Error bounds on the dipole moment μ_z of N,N-dimethylaniline

N,N-Dimethylaniline, C₈H₁₁N, has the SMILES CN(C)c1ccccc1, whose order numbers its heavy atoms. Its heavy atoms are held planar, with these (x, y, z) in Å and their images under x → −x and y → −y: C1 (0, 1.26, −2.05), N2 (0, 0, −1.32), C4 (0, 0, 0.06), C5 (0, 1.21, 0.80), C6 (0, 1.20, 2.19), C7 (0, 0, 2.91), H on C1 (−0.89, 1.86, −1.82), H on C1 (0, 1.05, −3.12). The other hydrogens lie on the outer bisectors, with C–H = 1.09 Å. π means odd in x. Ĥ is the Coulomb Hamiltonian of 8 of its 12 valence π electrons (58 electrons in all are frozen) in 8 orbitals: π₃² π₄² π₅² π₆² of Hartree–Fock (RHF) in 6-31G, and the lowest 4 of the 5 virtual π combinations closest to the STO-3G space. Its rounded integrals define a finite-basis problem, not the continuum one. Energies are in mEh, with totals counted from E(RHF) = −363.640 Eh. The Fock levels are π₃ −495 (19% on C4), π₄ −400 (33% on N2), π₅ −328 (26% each on C5 and C9), π₆ −268 (27% on N2), π₇ 247 (26% each on C6 and C8), π₈ 254 (36% on C4), π₉ 470 and π₁₀ 652 (53% on H). Percentages are uncertified weights of orbitals on atoms (all H together) and, below, of vectors in excitations i → a of the RHF determinant (only the largest are listed).

ψ is the lowest of 900 ¹A₁ states (in C₂v), and A is the dipole moment μ_z, Σqz over all charges q, about the centre of nuclear charge (in D). Operators are projected on these states. Enclose ⟨A⟩ in ψ from the means E, a and standard deviations σ, Δ of Ĥ, A in trial states φ: the normalized Møller–Plesset wavefunctions through a given order. A sharp floor under the second level may be used. Bounds are rounded outwards. Widths are taken from the printed bounds; other table entries, intermediate steps and diagnostics use unrounded values.

As an exception, ratios quoted in the text come from the printed numbers. Bounds on sin θ and the margin after ± are rounded up, and the worst-case cos θ down.

The one-electron matrix of A has the rounded eigenvalues −12.8, −9.3 (×2), −2.6, −2.4, 1.5, 8.5, 10.5, and the frozen electrons add 17.6. Filling the unrounded ones from either end with 4 pairs gives A₋ = −51 ≤ A ≤ A₊ = 54. Shell by shell, RHF gives 17.614 (frozen electrons) − 2×3.012 (π₃) + 2×0.748 (π₄) − 2×5.777 (π₅) − 2×1.696 (π₆) ≈ −1.86. The determinant's Δ² = 2×4.17² (π₆ → π₈) + 2×3.35² (π₅ → π₇) + … ≈ 7.61², and its σ² = 226² is 14% π₅ π₆ → π₇ π₈, 13% π₅² → π₇² and 11% π₃ π₅ → π₇ π₉. The second ¹A₁ level (74% π₆ → π₈), rounded down, is β = 269. A verified Cholesky factorization of Ĥ − β plus a rank-one term proves that only ψ lies below it (this step needs the whole matrix, and is not timed below).

Write ψ = φ cos θ + χ sin θ, with χ ⊥ φ. Any admixture of levels above β adds to the spread of φ's energy, so (Temple, Eckart) tan θ ≤ σ/(β − E), which for order 1 is 97.67/(269 + 51.8): at worst, sin θ = 0.2913 and cos θ = 0.9566. If B ⪰ 0 has mean b in φ, Cauchy–Schwarz gives ⟨B⟩ ≥ ⟨ψ|B|φ⟩²/b ≥ (b cos θ − Δ sin θ)²/b for a positive bracket (Weinhold). Here a = −1.9 and Δ = 6.862. For B = A + 51 the bracket is 49.1×0.9566 − 6.862×0.2913 = 45.0, so ⟨A⟩ ≥ −51 + 45.0²/49.1 ≈ −10. For B = 54 − A the bracket is 55.9×0.9566 − 6.862×0.2913 = 51.5, so ⟨A⟩ ≤ 54 − 51.5²/55.9 ≈ 7. Without Δ, the bound a ± (A₊ − A₋) sin θ = −1.9 ± 30.6 is 3.6 times as wide.

The same steps for each trial state, with the milliseconds taken to find it, give:
φ | dimension | ms | E | σ | a | Δ | sin θ ≤ | lower | upper
RHF | 1 | <0.1 | 0.0 | 226 | −1.9 | 7.61 | 0.645 | −30 | 29
order 1 | 81 | 1 | −51.8 | 97.7 | −1.9 | 6.86 | 0.292 | −10 | 7
order 2 | 611 | 2 | −62.0 | 54.3 | −1.9 | 6.66 | 0.162 | −5.3 | 1.8
order 3 | 891 | 3 | −65.1 | 31.3 | −1.8 | 6.54 | 0.0932 | −3.5 | −0.1
order 4 | 900 | 4 | −66.1 | 17.7 | −1.8 | 6.47 | 0.0529 | −2.7 | −0.9
order 6 | 900 | 6 | −66.5 | 5.31 | −1.76 | 6.40 | 0.0159 | −1.98 | −1.54
order 8 | 900 | 7 | −66.5 | 1.38 | −1.74 | 6.38 | 0.00412 | −1.80 | −1.68

The RHF value, −1.8604, is first excluded by order 8, and that proves that correlation in this space raises ⟨A⟩ by 0.06 to 0.19 D. ⟨A⟩ is negative, as order 3 is the first to prove. The width at order 8 is 95% of 0.126, the distance from RHF's −1.860 to the uncertified true −1.734.

Diagonalization (uncertified) gives E₀ = −66.50 and ⟨A⟩ = −1.734, and locates the slack. For some of the trial states, the table compares the bound on sin θ that an exact E₀ would allow with the true value, and then shows what the error χ is made of and how much it changes ⟨A⟩:
φ | E − E₀ | Eckart's √((E − E₀)/(β − E₀)) | true sin θ | χ | cosine of χ and (A − a)φ | linear term, sin 2θ ⟨χ, Aφ⟩ | ⟨A⟩ − a
order 1 | 15 | 0.21 | 0.16 | 83% doubles | 0.052 | 0.11 | 0.13
order 2 | 4.5 | 0.12 | 0.089 | 75% doubles | 0.10 | 0.12 | 0.13
order 3 | 1.4 | 0.065 | 0.049 | 69% doubles | 0.16 | 0.10 | 0.10
order 4 | 0.42 | 0.036 | 0.026 | 63% doubles | 0.20 | 0.069 | 0.069
order 6 | 0.031 | 0.0097 | 0.0068 | 50% doubles | 0.27 | 0.023 | 0.023

At order 2, the bound on sin θ is 1.8 times the truth: it allows for an error only 336 above E₀, while the root-mean-square excitation is 614. For order 2, (A − a)φ is 93% singles and χ mainly doubles, and taking the two as parallel overstates the linear term 10-fold.

With order 8's sin θ ≤ 0.00412, other observables are bounded too:
observable | range | RHF | a | Δ | lower | upper
number of promoted electrons, the total occupation of the orbitals that RHF leaves empty | [0, 8] | 0 | 0.188 | 0.600 | 0.183 | 0.194
kinetic energy, ½Σp² over the 8 active electrons (in Eh) | [9.05, 17.55] | 9.147 | 9.346 | 0.672 | 9.340 | 9.352